Ground-state bootstrap of a chain of double wells

On the whole of ℝ³, with ħ = 1, H = 0.5p_x² + 0.5p_y² + 0.25p_z² + V and
  V = −2(x² + y² + z²) + (x⁴ + y⁴ + z⁴) + 0.5(xy + yz).
Bound the ground energy E₀ on both sides.

Bounds, including derived ones, are rounded outwards (lower ones down, upper ones up). Widths and growth factors come from the printed numbers, and keep two significant digits.

Expanded, V = x⁴ + y⁴ + z⁴ − 2x² + 0.5xy − 2y² + 0.5yz − 2z². The ground state is invariant under (x, y, z) → (−x, −y, −z). The partial derivatives of V are
  V_x = 4x³ − 4x + 0.5y
  V_y = 4y³ + 0.5x − 4y + 0.5z
  V_z = 4z³ + 0.5y − 4z
Stationarity, ⟨[H, O]⟩ = 0, gives
  O = xp_x: ⟨p_x²⟩ = 4⟨x⁴⟩ − 4⟨x²⟩ + 0.5⟨xy⟩
  O = yp_y: ⟨p_y²⟩ = 4⟨y⁴⟩ + 0.5⟨xy⟩ − 4⟨y²⟩ + 0.5⟨yz⟩
  O = zp_z: ⟨p_z²⟩ = 8⟨z⁴⟩ + ⟨yz⟩ − 8⟨z²⟩
  O = xp_y − yp_x: −4⟨x³y⟩ + 4⟨xy³⟩ + 0.5⟨x²⟩ + 0.5⟨xz⟩ − 0.5⟨y²⟩ = 0
  O = 0.5xp_z − zp_x: −4⟨x³z⟩ + 2⟨xz³⟩ + 0.25⟨xy⟩ + 2⟨xz⟩ − 0.5⟨yz⟩ = 0
So E₀ = ⟨ε⟩, with ε = 3x⁴ + 3y⁴ + 3z⁴ − 4x² + xy − 4y² + yz − 4z².

Every state has ⟨O†O⟩ ≥ 0, and the ground state also has ⟨O†[H, O]⟩ ≥ 0, as O cannot lower its energy. For O = ∂_x + W, with a polynomial W, these are ⟨P⟩ ≥ 0 and ⟨N⟩ ≥ 0, where
  P = xV_x + W² − W_x, N = ½V_xx − 2WV_x + 0.5W_x² + 0.5W_y² + 0.25W_z², and likewise in the other variables, with their own ⟨p²⟩ from above as the first term of P.

From below:
  O = ∂_x + 0.7x + 0.3y − 0.1z: P₁ = 4x⁴ − 3.51x² + 0.92xy − 0.14xz + 0.09y² − 0.06yz + 0.01z² − 0.7
  O = ∂_y + 0.3x + 0.9y + 0.4z: P₂ = 4y⁴ + 0.09x² + 1.04xy + 0.24xz − 3.19y² + 1.22yz + 0.16z² − 0.9
  O = ∂_z − 0.1x + 0.4y + 0.8z: P₃ = 8z⁴ + 0.01x² − 0.08xy − 0.16xz + 0.16y² + 1.64yz − 7.36z² − 0.8
  ε − 0.5P₁ − 0.5P₂ − 0.25P₃ = x⁴ + y⁴ + z⁴ − 2.2925x² + 0.04xy − 0.01xz − 2.49y² + 0.01yz − 2.245z² + 1
This equals −3.3 + Σ vᵀGv, where the positive pivots of G's Gaussian elimination show that it is a sum of squares:
  v = (z², yz, y², xz, x², 1), G = [1, 0, −0.003, 0, −0.004, −1.1225; 0, 0.006, 0, 0, 0, 0.005; −0.003, 0, 1, 0, 0, −1.256; 0, 0, 0, 0.008, 0, −0.005; −0.004, 0, 0, 0, 1, −1.1582; −1.1225, 0.005, −1.256, −0.005, −1.1582, 4.3], pivots ≈ 1.0, 0.0060, 1.0, 0.0080, 1.0, 0.095
  v = (y, x), G = [0.022, 0.02; 0.02, 0.0239], pivots ≈ 0.022, 0.0057
Hence E₀ ≥ −3.3.

From above:
  O = ∂_x + 2.5x: N₄ = −20x⁴ + 26x² − 2.5xy + 1.125
  O = ∂_y + 2.5y: N₅ = −20y⁴ − 2.5xy + 26y² − 2.5yz + 1.125
  O = ∂_z + 2.8z: N₆ = −22.4z⁴ − 2.8yz + 28.4z² − 0.04
  −ε − 0.151N₄ − 0.155N₅ − 0.135N₆ = 0.02x⁴ + 0.1y⁴ + 0.024z⁴ + 0.074x² − 0.235xy − 0.03y² − 0.2345yz + 0.166z² − 0.33885
This equals −0.53 + Σ vᵀGv:
  v = (z², y², x², 1), G = [0.024, 0, 0, −0.012; 0, 0.1, 0, −0.11; 0, 0, 0.02, −0.023; −0.012, −0.11, −0.023, 0.19115], pivots ≈ 0.024, 0.10, 0.020, 0.038
  v = (z, y, x), G = [0.19, −0.11725, 0; −0.11725, 0.19, −0.1175; 0, −0.1175, 0.12], pivots ≈ 0.19, 0.12, 0.0026
Hence E₀ ≤ 0.53.

Give weight 1 to x, y and z and weight 2 to each momentum. Both conditions, for all O up to a total weight, and stationarity, for products of two such O, form a semidefinite program in the moments. Its least and greatest ⟨H⟩ bound E₀, and its duals are checked exactly. The width between the bounds is relative to the zero-point energy, E₀ − min V ≈ 3.39.

constraints | free moments | lower | upper | width | seconds
⟨V⟩ with position moments only | 21 | −4.0924 | none | — | 0.02
weight 2, without ⟨O†[H, O]⟩ ≥ 0 | 18 | −3.17 | none | — | 0.03
weight 2 (13 operators) | 18 | −3.17 | 0.35 | 1.0 | 0.04
weight 3 (32 operators) | 52 | −0.87 | 0.06 | 0.27 | 0.2
weight 4 (71 operators) | 109 | −0.7058 | −0.43 | 0.081 | 3
weight 5 (140 operators) | 225 | −0.70143 | −0.665 | 0.011 | 43

Trial states give E₀ ≤ −0.59 (Hartree product) and E₀ ≤ −0.70130 (24 oscillator states a variable). The bootstrap's upper bound passes the first at weight 5.

With constraints left out at weight 4, each bound's distance from the opposite end of the best interval, [−0.70143, −0.70130], grows by the factor in brackets:

restriction | lower | upper
no product of two momenta | −0.732 (×6.8) | −0.35 (×1.3)
⟨O†O⟩ only without momenta | −2.11 (×310) | −0.01 (×2.5)
⟨O†O⟩ only to weight 3 | −0.85 (×33) | −0.19 (×1.9)
no O of weight 4 acts on y | −0.764 (×14) | −0.22 (×1.8)
no O of weight 4 acts on z | −0.768 (×15) | −0.28 (×1.6)

The same constraints bound other means. The further columns are uncertified.

mean of | certified at weight 4 | a loose optimum at weight 2, without ⟨O†[H, O]⟩ ≥ 0 | Hartree product state
x² | [0.58, 0.72] | 1.155 | 0.63
y² | [0.60, 0.83] | 1.24 | 0.72
z² | [0.57, 0.83] | 1.13 | 0.73
xy | [−0.47, −0.14] | −0.73 | −0.21
yz | [−0.60, −0.06] | −0.78 | −0.37
xz | [−0.09, 0.45] | 0.57 | 0.24
x⁴ | [0.76, 1.00] | 1.335 | 0.84
p_x² | [0.61, 0.92] | 0.35 | 0.70

The loose optimum has ⟨x⁴⟩/⟨x²⟩² = 1.00, as if |x| took a single value, while the true ratio is in [1.4, 3.0]. The variance of z is at least 0.57, so the dipole sum rule makes its polarizability at least 8 × 0.57² ≥ 2.599. The harmonic approximation min V + ½Σω, with min V ≈ −4.092 and ω ≈ 2.18, 3.07, 3.32, gives 0.193, which is provably too high.